Order of two Bloch levels at U in an orthorhombic lattice with space group Pmna

A particle in the infinite continuum has H = −∇² + V, with

V = 0.6 C₁ + 0.5 C₂ + 0.6 C₃
C₁ = cos x cos z
C₂ = cos y
C₃ = sin y sin z

The coordinates are the phases bᵢ·r of the cell's reciprocal basis, so ∇² = ∂x² + 1.5∂y² + 0.5∂z², with energies in units of ħ²b₁²/2m. Reciprocal vectors G = (h, j, l) have integer entries, and |G|² = h² + 1.5j² + 0.5l².

At Bloch vector k = (1/2, 0, 1/2), sector A is odd under (x, y, z) → (−x, y, z) and (−x, −y, −z). Sector B is even under (−x, −y, −z), and odd under (x + π, −y, z + π). Bound their lowest levels, E_A and E_B, and Δ = E_B − E_A.

Bounds are rounded outwards (lower ones down, upper ones up). Percentages and bounds on Δ come from the printed numbers.

Term by term V ≥ −(0.6×1 + 0.5×1 + 0.6×1) = −1.7, and subdividing the cell proves V ≥ v = −1.11.

Sector A has symmetrized waves of kinetic energy 0.375, 1.375, 1.875, …, of which 13 are needed.

function | kinetic energy t | mean square
f₁ = sin(x/2) cos(z/2) | 0.375 | 1/4
f₂ = sin(x/2) cos(3z/2) | 1.375 | 1/4
f₃ = sin(x/2) cos(y + z/2) | 1.875 | 1/4
f₄ = sin(x/2) cos(y − z/2) | 1.875 | 1/4
f₅ = sin(3x/2) cos(z/2) | 2.375 | 1/4
f₆ = sin(x/2) cos(y + 3z/2) | 2.875 | 1/4
f₇ = sin(x/2) cos(y − 3z/2) | 2.875 | 1/4
f₈ = sin(3x/2) cos(3z/2) | 3.375 | 1/4
f₉ = sin(3x/2) cos(y + z/2) | 3.875 | 1/4
f₁₀ = sin(3x/2) cos(y − 3z/2) | 4.875 | 1/4
f₁₁ = sin(x/2) cos(2y + z/2) | 6.375 | 1/4
f₁₂ = sin(x/2) cos(2y − z/2) | 6.375 | 1/4
f₁₃ = sin(x/2) cos(2y − 3z/2) | 7.375 | 1/4

C₁f₁ = −(1/4) f₁ − (1/4) f₂ + (1/4) f₅ + (1/4) f₈
C₂f₁ = (1/2) f₃ + (1/2) f₄
C₃f₁ = −(1/4) f₃ + (1/4) f₄ − (1/4) f₆ + (1/4) f₇
Vf₁ = −0.15 f₁ − 0.15 f₂ + 0.1 f₃ + 0.4 f₄ + 0.15 f₅ − 0.15 f₆ + 0.15 f₇ + 0.15 f₈
C₁f₄ = −(1/4) f₃ − (1/4) f₇ + (1/4) f₉ + (1/4) f₁₀
C₂f₄ = (1/2) f₁ + (1/2) f₁₂
C₃f₄ = (1/4) f₁ − (1/4) f₂ − (1/4) f₁₁ + (1/4) f₁₃
Vf₄ = 0.4 f₁ − 0.15 f₂ − 0.15 f₃ − 0.15 f₇ + 0.15 f₉ + 0.15 f₁₀ − 0.15 f₁₁ + 0.25 f₁₂ + 0.15 f₁₃

So f₁ has energy θ = 0.375 − 0.15 = 0.225, and squared couplings (after normalization) w₂ = 0.15² = 0.0225, w₃ = 0.1² = 0.01, w₄ = 0.4² = 0.16, w₅ = 0.15² = 0.0225, w₆ = 0.15² = 0.0225, w₇ = 0.15² = 0.0225 and w₈ = 0.15² = 0.0225. Orthogonal to f₁ and f₄, H ≥ t + v ≥ 1.375 − 1.11 = 0.265. So E = 0.002 is a lower bound if the Schur complement of H − E on f₁ and f₄ is nonnegative. Each other function lowers that by at most the product of its couplings over t + v − E, which leaves 1/4 × [[a, b], [b, c]], with
a = 0.223 − 0.0225/0.263 − 0.01/0.763 − 0.0225/1.263 − 0.045/1.763 − 0.0225/2.263 ≥ 0.071
c = 1.873 − 0.0225/0.263 − 0.0225/0.763 − 0.0225/1.763 − 0.0225/2.763 − 0.0225/3.763 − 0.085/5.263 − 0.0225/6.263 ≥ 1.7113
|b| = |0.4 − 0.0225/0.263 + 0.015/0.763 + 0.0225/1.763| ≤ 0.3469
As a > 0 and ac ≥ b², E_A ≥ 0.002. From above, f₁ + u f₄ has energy (0.225 + 0.8 u + 1.875 u²)/(1 + u²), and u = −0.23 gives E_A ≤ 0.134.

Sector B starts at t = 0.375, 1.375, 1.875, …, of which 13 are needed.

function | t | mean square
g₁ = cos(x/2 + z/2) | 0.375 | 1/2
g₂ = cos(x/2 − 3z/2) | 1.375 | 1/2
g₃ = cos(x/2 + z/2) cos y | 1.875 | 1/4
g₄ = sin(x/2 − z/2) sin y | 1.875 | 1/4
g₅ = cos(3x/2 − z/2) | 2.375 | 1/2
g₆ = sin(x/2 + 3z/2) sin y | 2.875 | 1/4
g₇ = cos(x/2 − 3z/2) cos y | 2.875 | 1/4
g₈ = cos(3x/2 + 3z/2) | 3.375 | 1/2
g₉ = cos(3x/2 − z/2) cos y | 3.875 | 1/4
g₁₀ = cos(3x/2 + 3z/2) cos y | 4.875 | 1/4
g₁₁ = cos(x/2 + z/2) cos 2y | 6.375 | 1/4
g₁₂ = sin(x/2 − z/2) sin 2y | 6.375 | 1/4
g₁₃ = sin(x/2 + 3z/2) sin 2y | 7.375 | 1/4

C₁g₁ = (1/4) g₁ + (1/4) g₂ + (1/4) g₅ + (1/4) g₈
C₂g₁ = g₃
C₃g₁ = −(1/2) g₄ + (1/2) g₆
Vg₁ = 0.15 g₁ + 0.15 g₂ + 0.5 g₃ − 0.3 g₄ + 0.15 g₅ + 0.3 g₆ + 0.15 g₈
C₁g₃ = (1/4) g₃ + (1/4) g₇ + (1/4) g₉ + (1/4) g₁₀
C₂g₃ = (1/2) g₁ + (1/2) g₁₁
C₃g₃ = −(1/4) g₁₂ + (1/4) g₁₃
Vg₃ = 0.25 g₁ + 0.15 g₃ + 0.15 g₇ + 0.15 g₉ + 0.15 g₁₀ + 0.25 g₁₁ − 0.15 g₁₂ + 0.15 g₁₃

Here θ = 0.375 + 0.15 = 0.525, and w₂ = 0.15² = 0.0225, w₃ = 0.5²/2 = 0.125, w₄ = 0.3²/2 = 0.045, w₅ = 0.15² = 0.0225, w₆ = 0.3²/2 = 0.045 and w₈ = 0.15² = 0.0225. Keeping g₁ and g₃, with E = 0.142 below 1.375 − 1.11:
a = 0.383 − 0.0225/0.123 − 0.045/0.623 − 0.0225/1.123 − 0.045/1.623 − 0.0225/2.123 ≥ 0.0694
c = 0.9415 − 0.01125/1.623 − 0.01125/2.623 − 0.01125/3.623 − 0.0425/5.123 − 0.01125/6.123 ≥ 0.917
b = 0.25
As a > 0 and ac ≥ b², E_B ≥ 0.142. From above, g₁ + u g₃ has energy (0.525 + 0.5 u + 1.0125 u²)/(1 + 0.5 u²), and u = −0.32 gives E_B ≤ 0.446.

So far 0.008 ≤ Δ ≤ 0.444, which already puts A lower. Now let P project on a sector's n functions of least kinetic energy, listed above or not. Ritz's upper bound ignores the rest. Schur's lower bound keeps the couplings to them, but lowers V to −1.11 among them. Aronszajn's lowers W = V + 1.11 ≥ 0 to WP(PWP)⁻¹PW, and also bounds the second level, which Temple's inequality needs.

sector | n | Ritz (upper) | Schur | Aronszajn | Temple | (upper − best lower)/splitting | time
A | 1 | 0.23 | −0.09 | −0.03 | −3.16 | 94% | 3 ms
A | 4 | 0.112 | 0.047 | 0.053 | 0.000 | 21% | 2 ms
A | 9 | 0.0746 | 0.0706 | 0.0709 | 0.0606 | 1.3% | 3 ms
A | 20 | 0.07208 | 0.07141 | 0.07143 | 0.06844 | 0.24% | 3 ms
A | 44 | 0.0715120 | 0.0715089 | 0.0715089 | 0.0714802 | 0.0011% | 5 ms
B | 1 | 0.53 | 0.08 | 0.15 | no bound | 138% | 4 ms
B | 4 | 0.381 | 0.324 | 0.328 | 0.254 | 19% | 4 ms
B | 9 | 0.3516 | 0.3466 | 0.3470 | 0.3296 | 1.7% | 4 ms
B | 20 | 0.34828 | 0.34772 | 0.34773 | 0.34441 | 0.20% | 5 ms
B | 44 | 0.3478104 | 0.3478061 | 0.3478062 | 0.3477532 | 0.0015% | 8 ms

Hence 0.2762942 ≤ Δ ≤ 0.2763015, and A is lower. Among all the levels at this k (uncertified), E_A is shared by bands 1 and 2 and E_B is shared by bands 3 and 4.

First-order perturbation theory gives Δ = 0.3. Second order gives 0.225 − 0.0225/1 − 0.17/1.5 − 0.0225/2 − 0.045/2.5 − 0.0225/3 ≈ 0.0524 for A, which is provably too low, by about 6.9% of |Δ|. For B it gives 0.525 − 0.0225/1 − 0.17/1.5 − 0.0225/2 − 0.045/2.5 − 0.0225/3 ≈ 0.3524, which is provably too high, by about 1.7% of |Δ|.

Against E_B ≈ 0.34781, at n = 9 the Ritz value, 0.35151, is 0.00370 too high and the Schur bound, 0.34669, is 0.00112 too low. The omitted part of the state has mean kinetic energy 5.2 and mean potential −0.1 (uncertified), where the bound assumes −1.11. Giving every omitted function the least of their kinetic energies, 3.875, makes the Schur bound 0.34353, which multiplies its error by 3.8. Using the floor −1.7 instead makes the Schur bound 0.34571, which multiplies its error by 1.9.